Bound states of a waveguide junction with three leads

← A · · ↑
· B C D E
F G H · ·
· · I → ·

The lettered columns are 3, 2, 2, 3 and 3 wide, and the rows, from the top, 3, 2, 2 and 2 high. Each arrow continues its row or column to infinity. With hard walls, bound the eigenvalues λₙ of −∇² below the continuum.

Bounds are rounded outwards (lower ones down, upper ones up). Gaps and binding energies come from the printed numbers.

The leads are 2 and 3 wide, so the continuum's edge is π²/9 = 1.096623. Hersch's method gives each shared border its own number p, and adds p∫ψ² over that border to the energy on one side and −p∫ψ² on the other, which changes nothing in total. Each piece then separates into intervals with these Robin coefficients at their ends (∞ at walls), and λ₁ is at least the lowest piece's level. The table gives each interval's two coefficients and its ground state, with rounded constants and coordinates measured within the piece, and adds up the exact levels, each rounded down.

piece | x ends: ground state | y ends: ground state | level ≥
A | (0.43, ∞): sin(0.990(2−x)) | (−0.4, ∞): sinh(0.263(3−y)) | 0.980 − 0.070 = 0.910
B | (∞, 0.24): sin(0.914x) | (−0.13, 0.4): sin(0.265(2−y) + 0.58) | 0.835 + 0.070 = 0.905
C | (−0.24, 1.24): sin(0.346(2−x) + 0.27) | (0.18, ∞): sin(0.886(2−y)) | 0.119 + 0.784 = 0.903
D | (−1.24, 0.4): cosh(1.24(3−x) + 0.33) | (∞, ∞): sin(πy/2) | −1.540 + 2.467 = 0.927
E | (−0.4, ∞): sinh(0.263(3−x)) | (∞, 0.43): sin(0.990y) | −0.070 + 0.980 = 0.910
F | (∞, −1.25): sinh(1.25x) | (∞, ∞): sin(πy/2) | −1.560 + 2.467 = 0.907
G | (1.25, −0.19): sin(0.410x + 0.32) | (∞, 0.13): sin(0.860y) | 0.168 + 0.740 = 0.908
H | (0.19, ∞): sin(0.891(2−x)) | (0.8, −0.18): sin(0.341y + 0.40) | 0.792 + 0.116 = 0.908
I | (∞, 1.25): sin(1.19x) | (∞, −0.8): sinh(0.713y) | 1.416 − 0.508 = 0.908

The leads at A and E, with p = −0.43, have π²/9 − 0.43² ≥ 0.911 and the lead at I, with p = −1.25, has π²/4 − 1.25² ≥ 0.904. So λ₁ ≥ 0.903.

Cutting off a lead 1.5 widths down with a Robin wall of coefficient κ leaves a tail that costs at least its threshold minus κ². So λₙ is at least the smaller of that and the cut region's n-th level, which finite elements bound by Lehmann–Goerisch. The same functions, with tails that decay at the rate κ, give upper bounds. Binding is the edge minus the upper bound.

n | widest lead's κ | lower | upper | binding/edge | gap/binding
1 | 0.2695 | 1.02387 | 1.02392 | 6.63% | 0.069%

Neumann cuts at the arrows' tails (Robin ones in narrower leads) leave level 2 at or above 1.409, so exactly one level lies below the edge. The maps give the trial probabilities in percent (uncertified).

n = 1, with 2% in the leads:
 ·  2  ·  ·  ·
 · 24 23  1 <1
 1 23 23  ·  ·
 ·  ·  1  ·  ·